Temple's inequality for a quadratic-plus-quartic potential in two dimensions

(a) A particle in two dimensions has H = −∇² + V with V = 2r⁴ + r² (ħ²/2m = 1). E₀ is its lowest energy with angular momentum ℓ = 1. Enclose E₀ from the mean and variance of H in simple states, with a proved bound on the next level.
(b) As in (a), with V = 2r⁴ + 2r².

Bounds are rounded outwards (lower ones down, upper ones up), and energy variances are rounded up. Gaps and percentages come from the rounded numbers as printed.

(a) Writing ψ = re^(iθ)f(r) makes f a radial function in 4 dimensions, with ∇²f = f″ + 3f′/r and weight r³.

Let E₁ be the next level in this sector. The harmonic potential V₀ = 25r²/4 has levels eₙ = (5/2)(4n + 4). Since
  V − V₀ + 7/2 = 2r⁴ − 21r²/4 + 7/2 = 2(r² − 21/16)² + 7/128 ≥ 0
min–max gives E₁ ≥ 20 − 7/2 = 33/2.

If E₁ ≥ ρ, then (H − E₀)(H − ρ) ≥ 0, so a state of mean energy η < ρ and variance σ² gives Temple's bounds η − σ²/(ρ − η) ≤ E₀ ≤ η. Take ρ = 33/2.

For f = φ = e^(−5r²/4), (H − 10)f = (2r⁴ − 21r²/4)φ. Averaging over the normalized φ², ⟨rⁿ⁺²⟩/⟨rⁿ⟩ = (n + 4)/5, so ⟨r²⟩ = 4/5, ⟨r⁴⟩ = 24/25, ⟨r⁶⟩ = 192/125 and ⟨r⁸⟩ = 384/125. Then
  (f, (H − 10)f) = ⟨2r⁴ − 21r²/4⟩ = 48/25 − 21/5 = −57/25
  ‖(H − 10)f‖² = ⟨4r⁸ − 21r⁶ + 441r⁴/16⟩ = 1536/125 − 4032/125 + 1323/50 = 1623/250
so η = 10 − 57/25 = 193/25 and σ² = 1623/250 − (57/25)² = 1617/1250. Thus E₀ ≥ 193/25 − (1617/1250)/(33/2 − 193/25) = 16622/2195 > 7.5726.

For f = (1 + r²)φ with φ = e^(−5r²/3), (H − 8)f = (2r⁶ − 73r⁴/9 + 77r²/9 − 8/3)φ. Averaging over the normalized φ², ⟨rⁿ⁺²⟩/⟨rⁿ⟩ = 3(n + 4)/20, so ⟨r²⟩ = 3/5, ⟨r⁴⟩ = 27/50, ⟨r⁶⟩ = 81/125, ⟨r⁸⟩ = 243/250, ⟨r¹⁰⟩ = 2187/1250 and ⟨r¹²⟩ = 45927/12500. Then
  ‖f‖² = ⟨r⁴ + 2r² + 1⟩ = 27/50 + 6/5 + 1 = 137/50
  (f, (H − 8)f) = ⟨2r⁸ − 55r⁶/9 + 4r⁴/9 + 53r²/9 − 8/3⟩ = 243/125 − 99/25 + 6/25 + 53/15 − 8/3 = −341/375
  ‖(H − 8)f‖² = ⟨4r¹² − 292r¹⁰/9 + 8101r⁸/81 − 12106r⁶/81 + 9433r⁴/81 − 1232r²/27 + 64/9⟩ = 45927/3125 − 35478/625 + 24303/250 − 12106/125 + 9433/150 − 1232/45 + 64/9 = 2862/3125
so η = 8 + (−341/375)/(137/50) = 15758/2055 and σ² = (2862/3125)/(137/50) − (682/2055)² < 0.225. Thus E₀ ≥ 15758/2055 − 0.225/(33/2 − 15758/2055) > 7.6426.

So 7.6426 ≤ E₀ ≤ 7.6682, a gap of 0.33% of the height above the bottom of the well. Numerically (uncertified) E₀ ≈ 7.66065. On the same scale the lower bounds 7.5726 and 7.6426 miss it by 1.1% and 0.24%, and the upper bounds 7.7200 and 7.6682 by 0.77% and 0.099%. By Eckart's inequality the last state has a squared overlap of at least (ρ − η)/(ρ − E₀) ≥ (36299/4110)/(33/2 − 7.6426) ≥ 0.9971 with the true one.

(b) The harmonic potential V₀ = 9r² has levels eₙ = 3(4n + 4). Since
  V − V₀ + 49/8 = 2r⁴ − 7r² + 49/8 = 2(r² − 7/4)² ≥ 0
min–max gives E₁ ≥ 24 − 49/8 = 143/8.

Take ρ = 143/8.

For f = φ = e^(−5r²/4), (H − 10)f = (2r⁴ − 17r²/4)φ. Averaging over the normalized φ², ⟨rⁿ⁺²⟩/⟨rⁿ⟩ = (n + 4)/5, so ⟨r²⟩ = 4/5, ⟨r⁴⟩ = 24/25, ⟨r⁶⟩ = 192/125 and ⟨r⁸⟩ = 384/125. Then
  (f, (H − 10)f) = ⟨2r⁴ − 17r²/4⟩ = 48/25 − 17/5 = −37/25
  ‖(H − 10)f‖² = ⟨4r⁸ − 17r⁶ + 289r⁴/16⟩ = 1536/125 − 3264/125 + 867/50 = 879/250
so η = 10 − 37/25 = 213/25 and σ² = 879/250 − (37/25)² = 1657/1250. Thus E₀ ≥ 213/25 − (1657/1250)/(143/8 − 213/25) = 78379/9355 > 8.37830.

For f = (1 + 2r²/3)φ with φ = e^(−5r²/3), (H − 8)f = (4r⁶/3 − 110r⁴/27 + 10r²/3)φ. Averaging over the normalized φ², ⟨rⁿ⁺²⟩/⟨rⁿ⟩ = 3(n + 4)/20, so ⟨r²⟩ = 3/5, ⟨r⁴⟩ = 27/50, ⟨r⁶⟩ = 81/125, ⟨r⁸⟩ = 243/250, ⟨r¹⁰⟩ = 2187/1250 and ⟨r¹²⟩ = 45927/12500. Then
  ‖f‖² = ⟨4r⁴/9 + 4r²/3 + 1⟩ = 6/25 + 4/5 + 1 = 51/25
  (f, (H − 8)f) = ⟨8r⁸/9 − 112r⁶/81 − 50r⁴/27 + 10r²/3⟩ = 108/125 − 112/125 − 1 + 2 = 121/125
  ‖(H − 8)f‖² = ⟨16r¹²/9 − 880r¹⁰/81 + 18580r⁸/729 − 2200r⁶/81 + 100r⁴/9⟩ = 20412/3125 − 2376/125 + 1858/75 − 88/5 + 6 = 6536/9375
so η = 8 + (121/125)/(51/25) = 2161/255 and σ² = (6536/9375)/(51/25) − (121/255)² < 0.117. Thus E₀ ≥ 2161/255 − 0.117/(143/8 − 2161/255) > 8.46206.

For f = (1 + 9r²/10 + 2r⁴/5)φ with φ = e^(−2r²), (H − 8)f = (4r⁸/5 − 19r⁶/5 + 27r⁴/5 − 2r² + 4/5)φ. Averaging over the normalized φ², ⟨rⁿ⁺²⟩/⟨rⁿ⟩ = (n + 4)/8, so ⟨r²⟩ = 1/2, ⟨r⁴⟩ = 3/8, ⟨r⁶⟩ = 3/8, ⟨r⁸⟩ = 15/32, ⟨r¹⁰⟩ = 45/64, ⟨r¹²⟩ = 315/256, ⟨r¹⁴⟩ = 315/128 and ⟨r¹⁶⟩ = 2835/512. Then
  ‖f‖² = ⟨4r⁸/25 + 18r⁶/25 + 161r⁴/100 + 9r²/5 + 1⟩ = 3/40 + 27/100 + 483/800 + 9/10 + 1 = 2279/800
  (f, (H − 8)f) = ⟨8r¹²/25 − 4r¹⁰/5 − 23r⁸/50 + 13r⁶/50 + 98r⁴/25 − 32r²/25 + 4/5⟩ = 63/160 − 9/16 − 69/320 + 39/400 + 147/100 − 16/25 + 4/5 = 2149/1600
  ‖(H − 8)f‖² = ⟨16r¹⁶/25 − 152r¹⁴/25 + 577r¹²/25 − 1106r¹⁰/25 + 1141r⁸/25 − 692r⁶/25 + 316r⁴/25 − 16r²/5 + 16/25⟩ = 567/160 − 1197/80 + 36351/1280 − 4977/160 + 3423/160 − 519/50 + 237/50 − 8/5 + 16/25 = 171/256
so η = 8 + (2149/1600)/(2279/800) = 38613/4558 and σ² = (171/256)/(2279/800) − (2149/4558)² < 0.0122. Thus E₀ ≥ 38613/4558 − 0.0122/(143/8 − 38613/4558) > 8.47018.

So 8.47018 ≤ E₀ ≤ 8.47148, a gap of 0.015% of the height above the bottom of the well. Numerically (uncertified) E₀ ≈ 8.471118. On the same scale the lower bounds 8.37830, 8.46206 and 8.47018 miss it by 1.1%, 0.11% and 0.011%, and the upper bounds 8.52000, 8.47451 and 8.47148 by 0.58%, 0.040% and 0.0043%. By Eckart's inequality the last state has a squared overlap of at least (ρ − η)/(ρ − E₀) ≥ (171445/18232)/(143/8 − 8.47018) ≥ 0.99986 with the true one.